Extinction rate of a population with threshold infection, hopping and pair annihilation

Each site of an infinite chain is empty (0) or holds a particle (1). Strings of adjacent sites change as follows:
1 → 0 at rate 1
100 → 110, 001 → 011 and 101 → 111 at rate 0.25 each
10 → 01 and 01 → 10 at rate 1 each
11 → 00 at rate 1
Bound the gap α above the empty state: the supremum of the rates at which the mean particle number decays exponentially from every finite start.

Bounds are rounded outwards (lower ones down, upper ones up). Percentages come from the printed bounds.

Let [w] count the occurrences of a pattern w, with * for any site, and let a prime denote the expected rate of change. Empty sites can be eliminated, as in [10] = [1] − [11]. Then
[1]′ = −0.5[1] − 2.5[11] − 0.25[1*1] + 0.25[111]
[11]′ = 0.5[1] − 5.5[11] + 2[1*1] − 2[111]
[1*1]′ = 2.5[11] − 6[1*1] − 2.5[111] + 2.5[1**1] − 1.5[1*11] − 1.5[11*1] + 0.5[1111]
[111]′ = 0.5[11] + 0.25[1*1] − 7.75[111] + [1*11] + [11*1] − 2[1111]

Lower bounds. These equations need not close. It is enough to find a combination F, at least a multiple of the particle number, with F′ ≤ −γF in every finite configuration; then α ≥ γ.
- F = [1] has F′ = −0.5[1] − 2.5[11] − 0.25[1*1] + 0.25[111]. On the configurations 1, 11, 101, 111, 1001, 1011, 1101, 1111, −F′/F is 0.50, 1.75, 0.63, 2.17, 0.50, 1.42, 1.42, 2.38. In general −F′ − 0.5F = 2.5[11] + 0.25[101] ≥ 0, so α ≥ 0.5.
- F = 2[1] − [11] = [1] + [01] has F′ = −1.5[1] + 0.5[11] − 2.5[1*1] + 2.5[111]. On the configurations 1, 11, 101, 111, 1001, 1011, 1101, 1111, −F′/F is 0.75, 0.83, 1.38, 0.88, 0.75, 1.30, 1.30, 0.90. In general −F′ − 0.75F = 0.25[11] + 2.5[101] ≥ 0, so α ≥ 0.75.
- F = 50[1] − 32[11] − 13[1*1] + 15[111] = 20[1] + 15[01] + 13[001] + 2[010] has F′ = −41[1] + 26[11] + 5.25[1*1] − 7.25[111] − 32.5[1**1] + 34.5[1*11] + 34.5[11*1] − 36.5[1111]. On the configurations 1, 11, 101, 111, 1001, 1011, 1101, 1111, −F′/F is 0.82, 0.82, 0.88, 0.83, 1.15, 0.85, 0.85, 0.83. In general −F′ − 0.82F = 0.24[11] + 1.41[101] + 0.36[111] + 2[0101] + 32.5[1001] + 2[1010] ≥ 0, so α ≥ 0.82.

Upper bounds. Ending the process once its particles span more than 3 sites only speeds the decay. The shapes 1, 11, 101, 111 then have the generator G = [[−1.5,0.5,0,0], [2,−5.5,2,0.5], [2,2,−6.75,0.25], [2,2,1,−7.5]]. The vector f = (6, 5, 4, 4) has −Gf = (6.5, 5.5, 4, 4) ≤ 1.10f, so α ≤ 1.10. Widths 2, 4, 6, 9, 12 with f optimized give 1.27, 0.980, 0.891, 0.8553, 0.8484 (the last in 5 s).

An F with F′ ≥ −γF likewise gives α ≤ γ. Linear programs over the patterns up to each length, verified in integers, give:
length | α ≥ | α ≤ | seconds
1 | 0.500 | 3.00 | 0.2
2 | 0.763 | 1.73 | 0.2
3 | 0.822 | 1.24 | 0.2
4 | 0.8400 | 1.04 | 0.2
5 | 0.8450 | 0.943 | 0.3
6 | 0.8462 | 0.899 | 0.6
8 | 0.8466 | 0.863 | 12

So 0.8466 ≤ α ≤ 0.8484, a width of 0.21% of the upper bound. Counts of single sites reach 59% of the upper bound.